Casimir inequalities for a spin-(1, 3/2, ½, ½, 1) Heisenberg strip with five sites, one pentagon and one hexagon per cell

Each cell n ∈ ℤ has spins aₙ, bₙ, cₙ, dₙ and fₙ of lengths 1, 3/2, ½, ½ and 1 (ħ = 1), and

H = Σₙ [aₙ·bₙ + bₙ·fₙ + aₙ·dₙ + cₙ·fₙ + cₙ·dₙ + dₙ·aₙ₊₁ + fₙ·cₙ₊₁].

Bound the ground-state energy per cell, e, in exact rationals by adding angular momenta.

Bounds and percentage ranges are rounded outwards (lower ends down, upper ends up), but a fraction's decimal after ≈ is rounded to the nearest. The gap and percentages come from the printed bounds.

Averaged over n, let x = ⟨aₙ·bₙ + bₙ·fₙ⟩/2, y = ⟨aₙ·dₙ + cₙ·fₙ⟩/2, z = ⟨cₙ·dₙ⟩ and u = ⟨dₙ·aₙ₊₁ + fₙ·cₙ₊₁⟩/2, so that e = 2x + 2y + z + 2u. A block here is two groups of spins, with one coupling inside each and one between them. The pairs in a group of total length A add up to [A(A + 1) − Σs(s + 1)]/2, and groups of lengths A ≥ B have a scalar product in [−B(A + 1), AB]. A block's lowest level, averaged over its images under the lattice's symmetries, is a linear inequality on the means, and a linear program combines these.

Single bonds give x ≥ −5/2, y ≥ −1, z ≥ −3/4 and u ≥ −1, so e ≥ −5 − 2 − 3/4 − 2 = −39/4 = −9.75.

Blocks of three spins:
- a₁·(b₁ + d₁) ≥ −1×(2 + 1), so x + y ≥ −3 (the last optimum had −7/2).
- a₂·(d₁ + b₂) ≥ −1×(2 + 1), so x + u ≥ −3 (was −7/2).
- d₁·(a₁ + a₂) ≥ −½×(2 + 1), so y + u ≥ −3/2 (was −2).
- d₁·(c₁ + a₂) ≥ −½×(3/2 + 1), so z + u ≥ −5/4 (was −7/4).
Then e = (3/2)(x + y) + (1/2)(x + u) + (1/2)(y + u) + (z + u) ≥ −9/2 − 3/2 − 3/4 − 5/4 = −8. An optimal point is x = −9/4, y = −3/4, z = −1/2, u = −3/4.

Blocks of up to four spins:
- b₁·(a₁ + f₁) ≥ −3/2×(2 + 1), so x ≥ −9/4.
- a₂·(d₁ + b₂ + d₂) ≥ −1×(5/2 + 1), so x + y + u ≥ −7/2 (was −15/4).
- d₁·(a₁ + c₁ + a₂) ≥ −½×(5/2 + 1), so y + z + u ≥ −7/4 (was −2).
Then e = x + (x + y + u) + (y + z + u) ≥ −9/4 − 7/2 − 7/4 = −15/2 = −7.5. An optimal point is x = −9/4, y = −3/4, z = −1/2, u = −1/2. Such blocks of five or six gain nothing in x, y, z and u alone.

Bring in the uncoupled p = ⟨bₙ·cₙ + bₙ·dₙ⟩/2, q = ⟨bₙ·cₙ₊₁ + dₙ·bₙ₊₁⟩/2 and r = ⟨cₙ·cₙ₊₁ + dₙ·dₙ₊₁⟩/2, which must cancel in the end:
- With d₁ + b₂ + d₂ of length ½, 3/2 or 5/2, 5 a₂·(d₁ + b₂ + d₂) + 2 (d₁·b₂ + d₁·d₂ + b₂·d₂) is at least −5 − 9/2 = −19/2, −25/2 − 3/2 = −14 or −35/2 + 7/2 = −14, so 5x + 5y + 5u + 2p + 2q + 2r ≥ −14.
- With b₁ + d₁ of length 1 or 2, 2 a₁·(b₁ + d₁) + b₁·d₁ is at least −4 − 5/4 = −21/4 or −6 + 3/4 = −21/4, so 2x + 2y + p ≥ −21/4.
- With c₁ + d₁ of length 0 or 1, −2 b₁·(c₁ + d₁) + 3 c₁·d₁ is at least 0 − 9/4 = −9/4 or −3 + 3/4 = −9/4, so 3z − 4p ≥ −9/4.
- With b₂ + d₂ of length 1 or 2, −4 d₁·(b₂ + d₂) + b₂·d₂ is at least −2 − 5/4 = −13/4 or −4 + 3/4 = −13/4, so p − 4q − 4r ≥ −13/4.
Then e = (7/20)(5x + 5y + 5u + 2p + 2q + 2r) + (1/8)(2x + 2y + p) + (1/4)(z + u) + (1/4)(3z − 4p) + (7/40)(p − 4q − 4r) ≥ −49/10 − 21/32 − 5/16 − 9/16 − 91/160 = −7. An optimal point is x = −35/16, y = −7/16, z = −3/4, u = −1/2, p = 0, q = 3/4, r = 1/16.

All two-group blocks of up to six among seven consecutive spins (ordered a₁, b₁, c₁, d₁, f₁, a₂, …), with 20 unknowns, give e ≥ −6.9524 from 12 inequalities, a separate certificate that is not printed. The uncoupled p, q and r were picked with hindsight, by trying subsets of the means in this program's certificate.

From above, take products of blocks in which two groups at full length are coupled to their least total spin. The projection theorem gives the moments, and a bond between blocks has their product. Periods of 1 and 2 cells were searched.
- Single spins, repeated every cell: point a₁, f₁ up and b₁, c₁, d₁ down. Then x = −3/2, y = −1/2, z = 1/4 and u = −1/2, so e ≤ −19/4 = −4.75.
- Pairs: nothing lower was found.
- Up to five spins, repeated every cell: couple d₁ + b₂ + c₂ (spin 5/2) with a₂ + f₂ (spin 2) to total spin ½, pointing up, so that, for example, ⟨a₂·b₂⟩ = −21/10, ⟨d₁·a₂⟩ = −7/10, ⟨bᶻ₂⟩ = 7/10, ⟨dᶻ₁⟩ = 7/30 and ⟨aᶻ₂⟩ = −1/3. Then x = −21/10, y = (−7/10 − 7/90)/2 = −7/18, z = 49/900 and u = (−7/10 − 7/90)/2 = −7/18, so e ≤ −5131/900 ≈ −5.7011.

Numerically, locally translation-invariant density matrices on 8 spins certify e ≥ −6.761 (0.9 s for the best cluster tried), and a matrix-product state of bond dimension 32 certifies e ≤ −6.480 (1 s). The gap between the rational bounds −6.9524 (from all two-group blocks) and −5131/900 is 1.25, about 19% of |e| ≈ 6.480. By the numerical bounds, the rational lower bound's own error is 15 to 38% of that gap.

The matrix-product state has x = −2.0352, y = −0.5971, z = 0.1106, u = −0.6634, p = 0.5706, q = 0.6312 and r = 0.1867 (uncertified). Its excess over −7, which includes its own error, is the sum of each inequality's slack times its multiplier:

inequality | slack | multiplier | product
5x + 5y + 5u + 2p + 2q + 2r ≥ −14 | 0.2985 | 7/20 | 0.1045
2x + 2y + p ≥ −21/4 | 0.5560 | 1/8 | 0.0695
z + u ≥ −5/4 | 0.6972 | 1/4 | 0.1743
3z − 4p ≥ −9/4 | 0.2994 | 1/4 | 0.0749
p − 4q − 4r ≥ −13/4 | 0.5490 | 7/40 | 0.0961

These products, from the rounded means, add up to 0.5193.

With coupling J on the u bonds, e = 2x + 2y + z + 2Ju. Keep to coupled pairs. Other blocks then matter too:
- c₁·(d₁ + f₁) ≥ −½×(3/2 + 1), so y + z ≥ −5/4.

J | optimal x, y, z, u | e ≥
0 to 1 | −9/4, −3/4, −1/2, −1/2 | −13/2 − J
1 to 3/2 | −9/4, −1/2, −1/2, −3/4 | −6 − (3/2)J
3/2 to 4 | −2, −1/2, −1/4, −1 | −21/4 − 2J